Ising sawtooth chain, with J₁, J₂, J₃, J₄ and h

Each cell of an infinite sawtooth chain has spins a and b, each ±1. A prime marks a spin of the previous cell, and a double prime one of the cell before that. The energy is the sum over cells of w = J₁aa′ + J₂(ab + ab′) + J₃bb′ + J₄bb″ − h(a + b). Bound the least energy per cell, E₀, over all sequences, for (J₁, J₂, J₃, J₄, h) = (9, 1, 2, 8, 1), (4, 2, −2, 5, 11) and (−5, 6, 5, −2, 4).

Write a cell (a, b) as U = ++, X = +−, Y = −+ or D = −−. A sequence is a walk v → v′ on 16 states, the last two cells, and w(x) is the cost of appending x. For any function u, u(v′) − u(v) telescopes, so E₀ ≥ min [w + u(v′) − u(v)] over all steps. Any cycle's mean cost is an upper bound, and the best u reaches the minimum mean cycle.

For (9, 1, 2, 8, 1), no step is cheaper than appending U to XD, so E₀ ≥ −9 − 2 − 8 − 2 = −21. Let fₖ(v) = min [w + fₖ₋₁(v′)], with f₀ = 0, be the least cost of k steps from v.

v | w(U) | w(X) | w(Y) | w(D) | f₁ | f₂ | f₃ | f₄
UU | 19 | −1 | −1 | −17 | −17 | −34 | −53 | −68
UX | 13 | 1 | −3 | −11 | −11 | −32 | −49 | −68
UY | 1 | −19 | 17 | 1 | −19 | −30 | −51 | −68
UD | −5 | −17 | 15 | 7 | −17 | −36 | −51 | −68
XU | 3 | 15 | −17 | −1 | −17 | −36 | −47 | −68
XX | −3 | 17 | −19 | 5 | −19 | −34 | −51 | −68
XY | −15 | −3 | 1 | 17 | −15 | −32 | −49 | −68
XD | −21 | −1 | −1 | 23 | −21 | −38 | −57 | −68
YU | 19 | −1 | −1 | −17 | −17 | −34 | −53 | −68
YX | 13 | 1 | −3 | −11 | −11 | −32 | −49 | −68
YY | 1 | −19 | 17 | 1 | −19 | −30 | −51 | −68
YD | −5 | −17 | 15 | 7 | −17 | −36 | −51 | −68
DU | 3 | 15 | −17 | −1 | −17 | −36 | −47 | −68
DX | −3 | 17 | −19 | 5 | −19 | −34 | −51 | −68
DY | −15 | −3 | 1 | 17 | −15 | −32 | −49 | −68
DD | −21 | −1 | −1 | 23 | −21 | −38 | −57 | −68

Cutting the walk into free pieces of k steps gives E₀ ≥ min fₖ/k = −21, −19, −19, −17. Karp's algorithm finds the cycle (UYXD), which gives E₀ ≤ −17, leaving gaps of 10%, 5.0%, 5.0%, 0. Gaps are relative to the full range of the energy per cell, from the minimum to the maximum mean cycle, 40. Take u = min [fₖ + 17k] over k = 0 to 4. Then no excess Δ = w + u(v′) − u(v) + 17 is negative:

v | u | Δ(U) | Δ(X) | Δ(Y) | Δ(D)
UU | −2 | 36 | 18 | 16 | 0
UX | 0 | 28 | 16 | 14 | 0
UY | −2 | 18 | 0 | 34 | 18
UD | −2 | 12 | 0 | 34 | 20
XU | −2 | 20 | 34 | 0 | 16
XX | −2 | 14 | 34 | 0 | 18
XY | 0 | 0 | 14 | 16 | 32
XD | −6 | 0 | 20 | 22 | 40
YU | −2 | 36 | 18 | 16 | 0
YX | 0 | 28 | 16 | 14 | 0
YY | −2 | 18 | 0 | 34 | 18
YD | −2 | 12 | 0 | 34 | 20
DU | −2 | 20 | 34 | 0 | 16
DX | −2 | 14 | 34 | 0 | 18
DY | 0 | 0 | 14 | 16 | 32
DD | −6 | 0 | 20 | 22 | 40

Δ vanishes along XD → DU → UY → YX → XD, which repeats (UYXD), so E₀ = −J₁ − J₄ = −17. The only other such cycle, (UDXY), shares no state with it, so there is no residual entropy. Now vary J₂ alone. As E₀ is concave, certificates at the crossings and limits (not shown) prove the whole table.

a ground state | E₀ | range
(U) | 17 + 2J₂ | J₂ ≤ −51/2
(UUXD) | (2J₂ − 17)/2 | −51/2 ≤ J₂ ≤ −17/2
(UYXD) | −17 | −17/2 ≤ J₂ ≤ 17/2
(UYXX) | (−17 − 2J₂)/2 | 17/2 ≤ J₂ ≤ 55/2
(X) | 19 − 2J₂ | J₂ ≥ 55/2

For (4, 2, −2, 5, 11), no step is cheaper than appending U to XY, so E₀ ≥ −4 + 4 − 2 − 5 − 22 = −29.

v | w(U) | w(X) | w(Y) | w(D) | f₁ | f₂ | f₃ | f₄
UU | −11 | 1 | −5 | 15 | −11 | −24 | −35 | −48
UX | −11 | −7 | 3 | 15 | −11 | −32 | −49 | −62
UY | −19 | −7 | 3 | 23 | −19 | −30 | −43 | −56
UD | −19 | −15 | 11 | 23 | −19 | −40 | −57 | −70
XU | −21 | 11 | −15 | 25 | −21 | −34 | −45 | −58
XX | −21 | 3 | −7 | 25 | −21 | −42 | −55 | −66
XY | −29 | 3 | −7 | 33 | −29 | −40 | −53 | −64
XD | −29 | −5 | 1 | 33 | −29 | −50 | −63 | −74
YU | −11 | 1 | −5 | 15 | −11 | −24 | −35 | −48
YX | −11 | −7 | 3 | 15 | −11 | −32 | −49 | −62
YY | −19 | −7 | 3 | 23 | −19 | −30 | −43 | −56
YD | −19 | −15 | 11 | 23 | −19 | −40 | −57 | −70
DU | −21 | 11 | −15 | 25 | −21 | −34 | −45 | −58
DX | −21 | 3 | −7 | 25 | −21 | −42 | −55 | −66
DY | −29 | 3 | −7 | 33 | −29 | −40 | −53 | −64
DD | −29 | −5 | 1 | 33 | −29 | −50 | −63 | −74

So E₀ ≥ min fₖ/k = −29, −25, −21, −37/2. Karp's algorithm finds the cycle (UYXX), which gives E₀ ≤ −25/2, leaving gaps of 36%, 27%, 19%, 13%. Gaps are relative to the full range, 91/2. Take u = min [fₖ + (25/2)k] over k = 0 to 4. Then no excess Δ = w + u(v′) − u(v) + 25/2 is negative:

v | u | Δ(U) | Δ(X) | Δ(Y) | Δ(D)
UU | 0 | 3/2 | 3/2 | 1 | 15/2
UX | −12 | 9/2 | 0 | 11 | 14
UY | −13/2 | 0 | 0 | 31/2 | 22
UD | −20 | 9/2 | 0 | 27 | 30
XU | −9 | 1/2 | 41/2 | 0 | 53/2
XX | −35/2 | 0 | 31/2 | 13/2 | 59/2
XY | −33/2 | 0 | 20 | 31/2 | 42
XD | −51/2 | 0 | 31/2 | 45/2 | 91/2
YU | 0 | 3/2 | 3/2 | 1 | 15/2
YX | −12 | 9/2 | 0 | 11 | 14
YY | −13/2 | 0 | 0 | 31/2 | 22
YD | −20 | 9/2 | 0 | 27 | 30
DU | −9 | 1/2 | 41/2 | 0 | 53/2
DX | −35/2 | 0 | 31/2 | 13/2 | 59/2
DY | −33/2 | 0 | 20 | 31/2 | 42
DD | −51/2 | 0 | 31/2 | 45/2 | 91/2

Δ vanishes along XX → XU → UY → YX → XX, which repeats (UYXX), so E₀ = (−2J₂ − 2J₄ − h)/2 = −25/2. No other cycle ties. A cheapest fault, …(UYXX) UYUYXX (UYXX)…, pays 1 on YU → UY. Now vary h ≥ 0 alone.

a ground state | E₀ | range
(UYXD) | −9 | 0 ≤ h ≤ 4
(UYXX) | (−14 − h)/2 | 4 ≤ h ≤ 12
(U) | 11 − 2h | h ≥ 12

For (−5, 6, 5, −2, 4), no step is cheaper than appending U to UX, so E₀ ≥ −5 − 5 − 2 − 8 = −20.

v | w(U) | w(X) | w(Y) | w(D) | f₁ | f₂ | f₃ | f₄
UU | 2 | −8 | −4 | 10 | −8 | −28 | −40 | −60
UX | −20 | −10 | −2 | 32 | −20 | −32 | −52 | −64
UY | 12 | 2 | −14 | 0 | −14 | −28 | −42 | −56
UD | −10 | 0 | −12 | 22 | −12 | −22 | −42 | −54
XU | 6 | −12 | 0 | 6 | −12 | −32 | −44 | −64
XX | −16 | −14 | 2 | 28 | −16 | −30 | −48 | −62
XY | 16 | −2 | −10 | −4 | −10 | −24 | −38 | −54
XD | −6 | −4 | −8 | 18 | −8 | −20 | −38 | −52
YU | 2 | −8 | −4 | 10 | −8 | −28 | −40 | −60
YX | −20 | −10 | −2 | 32 | −20 | −32 | −52 | −64
YY | 12 | 2 | −14 | 0 | −14 | −28 | −42 | −56
YD | −10 | 0 | −12 | 22 | −12 | −22 | −42 | −54
DU | 6 | −12 | 0 | 6 | −12 | −32 | −44 | −64
DX | −16 | −14 | 2 | 28 | −16 | −30 | −48 | −62
DY | 16 | −2 | −10 | −4 | −10 | −24 | −38 | −54
DD | −6 | −4 | −8 | 18 | −8 | −20 | −38 | −52

So E₀ ≥ min fₖ/k = −20, −16, −52/3, −16. Karp's algorithm finds the cycle (UX), which gives E₀ ≤ −16, leaving gaps of 12%, 0, 3.9%, 0. Gaps are relative to the full range, 34. Take u = min [fₖ + 16k] over k = 0 to 4. Then no excess Δ = w + u(v′) − u(v) + 16 is negative:

v | u | Δ(U) | Δ(X) | Δ(Y) | Δ(D)
UU | 0 | 18 | 4 | 12 | 26
UX | −4 | 0 | 10 | 18 | 52
UY | 0 | 28 | 14 | 2 | 16
UD | 0 | 6 | 16 | 4 | 38
XU | 0 | 22 | 0 | 16 | 22
XX | 0 | 0 | 2 | 18 | 44
XY | 0 | 32 | 10 | 6 | 12
XD | 0 | 10 | 12 | 8 | 34
YU | 0 | 18 | 4 | 12 | 26
YX | −4 | 0 | 10 | 18 | 52
YY | 0 | 28 | 14 | 2 | 16
YD | 0 | 6 | 16 | 4 | 38
DU | 0 | 22 | 0 | 16 | 22
DX | 0 | 0 | 2 | 18 | 44
DY | 0 | 32 | 10 | 6 | 12
DD | 0 | 10 | 12 | 8 | 34

Δ vanishes along UX → XU → UX, which repeats (UX), so E₀ = J₁ − J₃ + J₄ − h = −16. No other cycle ties. A cheapest fault, …(UX) XUX (UX)…, pays 10 on UX → XX. Now vary h ≥ 0 alone.

a ground state | E₀ | range
(X) | −14 | 0 ≤ h ≤ 2
(UX) | −12 − h | 2 ≤ h ≤ 22
(U) | 10 − 2h | h ≥ 22